Moment hierarchy for the spin-1 Heisenberg model on a modulated simple cubic lattice, J = (1, 0.5, 0.8)

Spins 1 sit on an infinite simple cubic lattice with a periodic pattern of couplings. Its 3D cell has four sites (A1 to A4), and A1(1,0,0) is A1 shifted by (1,0,0) cells. Each cell's twelve bonds form three symmetry classes:
class 1, J₁ = 1: A1–A2, A1–A4, A2–A3, A3–A4 (making squares)
class 2, J₂ = 0.5: A1–A1(1,0,0), A2–A2(1,0,0), A3–A3(1,0,0), A4–A4(1,0,0) (making chains)
class 3, J₃ = 0.8: A1–A2(0,0,1), A1–A4(0,1,0), A2–A3(0,1,0), A3–A4(0,0,−1) (making squares)
H = Σ J Sᵢ·Sⱼ counts each bond once, with ħ = 1. Bound the ground-state energy per site, e.

Bounds and proved ranges are rounded outwards (lower ends down, upper ends up), and a tiny safety margin can shift even round values. Gaps and percentages come from the printed numbers.

Let c₁, c₂, c₃ be the means of ⟨S·S⟩ over each class. Then e = c₁ + 0.5 c₂ + 0.8 c₃. Squares give a first bound. Their four-spin terms cancel by S×S = iS, and an unbonded pair is given its extreme S·S.
Let S be A1's spin, and L₁ the sum over A2, A4, L₂ the sum over A1(1,0,0), A1(−1,0,0) and L₃ the sum over A2(0,0,1), A4(0,1,0). For U = −5.34 S − L₁ − 0.47 L₂ − 0.78 L₃ + iS×(L₁ + 0.47 L₂ + 0.78 L₃) and V = 5.34 + S·(L₁ + 0.47 L₂ + 0.78 L₃),
  0 ≤ U†·U + V² = 85.5468 + 29.04 S·L₁ + 14.3961 S·L₂ + 23.166 S·L₃ + 3L₁² + 2.82 L₁·L₂ + 4.68 L₁·L₃ + 0.6627 L₂² + 2.1996 L₂·L₃ + 1.8252 L₃².
On average S·L₁ = 2c₁, S·L₂ = 2c₂, S·L₃ = 2c₃, L₁² ≤ 6, L₁·L₂ ≤ 4, L₁·L₃ ≤ 4, L₂² ≤ 6, L₂·L₃ ≤ 4 and L₃² ≤ 6, so 58.08 c₁ + 28.7922 c₂ + 46.332 c₃ ≥ −157.2726.
Multiplying by 0.01722 gives e ≥ −2.70824 + R, with the remainder R = −0.00014 c₁ + 0.0042 c₂ + 0.00217 c₃ (rounded away from zero). Since c₁ ≤ 1, c₂ ≥ −2 and c₃ ≥ −2, R ≥ −0.01288. So e ≥ −2.7212.

Any state bounds e from above. These repeat a unit along the given cell vectors, perhaps with commuting or disjoint gates on top, so that interval arithmetic can evaluate them on the infinite lattice.
optimized unit | repeated by | e ≤
eight unentangled spins | (2,0,0) (0,1,0) (0,0,1) | −2.3 + 10⁻⁶
eight spins with 24 commuting gates exp(−iθSᶻSᶻ), one a bond, in local axes | (2,0,0) (0,1,0) (0,0,1) | −2.5155
two 8-site clusters | (2,0,1) (2,0,−1) (0,1,0) | −2.4457
two 8-site clusters joined by five 3-site gates | (2,1,0) (2,0,1) (0,1,1) | −2.4924

The matrix ⟨P†Q⟩ over any list of operators is positive semidefinite in every state. A ground state averaged over symmetries keeps its energy, so entries can be equated under translations and 16 point operations, and many vanish or coincide by spin symmetries and time reversal. Optimizing over the remaining entries, or moments, is a semidefinite program, whose dual certificate is verified in interval arithmetic. The list is centred on A1, with 1 included, and reach is the sum of an operator's sites' distances from the centre, in bonds. For example, with A1, A2, A1(1,0,0) as sites 0 to 2, the matrix's real part, summed over components, includes
P \ Q | S₀ | S₁ | S₂ | iS₀×S₁ | iS₀×S₂
S₀ | 2 | c₁ | c₂ | −c₁ | −c₂
S₁ | c₁ | 2 | ⟨S₁·S₂⟩ | c₁ | 0
S₂ | c₂ | ⟨S₁·S₂⟩ | 2 | 0 | c₂
iS₀×S₁ | −c₁ | c₁ | 0 | 4 − c₁ − ⟨(S₀·S₁)²⟩ | 2⟨S₁·S₂⟩ − Re⟨(S₀·S₁)(S₀·S₂)⟩
iS₀×S₂ | −c₂ | 0 | c₂ | 2⟨S₁·S₂⟩ − Re⟨(S₀·S₁)(S₀·S₂)⟩ | 4 − c₂ − ⟨(S₀·S₂)²⟩

rung | operators added (how many) | moments | e ≥ | relative gap to −2.5155 | uncertified c₁, c₂, c₃ | seconds
1 | Sᵢ to reach 1 (7) | 10 | −4.6001 | 83% | −2.00, −2.00, −2.00 | <0.1
2 | Sᵢ to reach 3 (63) | 97 | −4.6001 | 83% | −2.00, −2.00, −2.00 | <0.1
3 | Sᵢ·Sⱼ on bonds to reach 3 (36) | 201 | −4.6001 | 83% | −2.00, −2.00, −2.00 | <0.1
4 | Sᵢ×Sⱼ on bonds to reach 3 (36) | 378 | −2.6518 | 5.4% | −1.21, −1.06, −1.15 | 0.2
5 | rank-2 SᵢSⱼ on bonds to reach 3 (36) | 378 | −2.6517 | 5.4% | −1.21, −1.06, −1.15 | 0.2
6 | products of spins two steps apart to reach 2 (99) | 1101 | −2.5907 | 3.0% | −1.19, −1.02, −1.12 | 1
7 | three-spin products to reach 2 (60) | 1385 | −2.5894 | 2.9% | −1.18, −1.02, −1.12 | 1
8 | Sᵢ to reach 4 (129); Sᵢ·Sⱼ on bonds to reach 5 (114); Sᵢ×Sⱼ on bonds to reach 5 (114); rank-2 SᵢSⱼ on bonds to reach 5 (114) | 4116 | −2.5765 | 2.4% | −1.18, −1.02, −1.11 | 33
Rank 2 is the symmetric traceless part of the tensor product, and pairs two steps apart get all three products. Three-spin products live on connected triples, as Sᵢ(Sⱼ·Sₖ) and Sᵢ·(Sⱼ×Sₖ). The levels of a two-arm star require 2c₁ ≥ −3, but rungs 1, 2 and 3 have −4.00, −4.00 and −4.00. Rung 4 has −2.42.

Starting from rung 7's −2.5894, each group of operators is either dropped or extended by one shell, and the extensions' gains were used to choose rung 8:
operators | e ≥ if dropped | next reach (how many) | moments | e ≥ if extended
Sᵢ | −2.7120 | 4 (129) | 2312 | −2.5806
Sᵢ·Sⱼ on bonds | −2.6085 | 5 (114) | 1991 | −2.5893
Sᵢ×Sⱼ on bonds | −2.6557 | 5 (114) | 2583 | −2.5811
rank-2 SᵢSⱼ on bonds | −2.5894 | 5 (114) | 3189 | −2.5894
products of spins two steps apart | −2.6244 | not run | – | –
three-spin products | −2.5907 | 3 (180) | 3097 | −2.5885
Dropping Sᵢ costs most, 0.1226 or 166% of that rung's gap. Of the extensions that were run, that of Sᵢ gains most, 0.0088 or 12% of that rung's gap.

Rung 8 raises the −2.7212 worked out above to −2.5765, with a separate certificate that isn't printed. So −2.5765 ≤ e ≤ −2.5155, which is 0.2155 to 0.2765 below the unentangled state's −2.3. Quantum Monte Carlo on 1440 sites at temperature 1/20 gives an uncertified −2.5480 ± 0.0005, 47% of the way from the lower bound to the upper. Minimizing and maximizing a mean under rung 7 and e ≤ −2.5155 bounds it too.
symmetry-averaged mean | rung 8, uncertified | best trial state | proved range
c₁ | −1.180 | −1.140 | −1.318 to −0.996
c₂ | −1.017 | −1.013 | −1.200 to −0.752
c₃ | −1.110 | −1.086 | −1.270 to −0.897
S·S on A1–A3 (2 steps) | 0.952 | not run | ≥ 0.729
S·S on A1–A2(1,0,0) (2 steps) | 0.911 | not run | 0.691 to 0.994
S·S on A1–A3(1,0,0) (3 steps) | −0.909 | not run | −1.146 to −0.574
S·S on A1–A3(1,1,0) (3 steps) | −0.904 | not run | not run
S·S on A1–A2(1,1,0) (4 steps) | 0.893 | not run | not run

At other values of J₃, rung 7 and a state with commuting gates, its repeating unit and angles chosen afresh for each row, give these bounds, beside the rung's uncertified means:
J₃ | e ≥ | e ≤ | relative gap | c₁ | c₂ | c₃ | S·S on A1–A3
0.2 | −1.9773 | −1.9041 | 3.8% | −1.29 | −1.03 | −0.87 | 0.98
0.4 | −2.1651 | −2.0974 | 3.2% | −1.25 | −1.04 | −0.99 | 0.97
0.6 | −2.3711 | −2.3020 | 3.0% | −1.22 | −1.03 | −1.06 | 0.97
1 | −2.8167 | −2.7360 | 2.9% | −1.16 | −1.01 | −1.16 | 0.94
1.2 | −3.0512 | −2.9620 | 3.0% | −1.13 | −0.99 | −1.19 | 0.93
1.6 | −3.5365 | −3.4264 | 3.2% | −1.08 | −0.96 | −1.24 | 0.90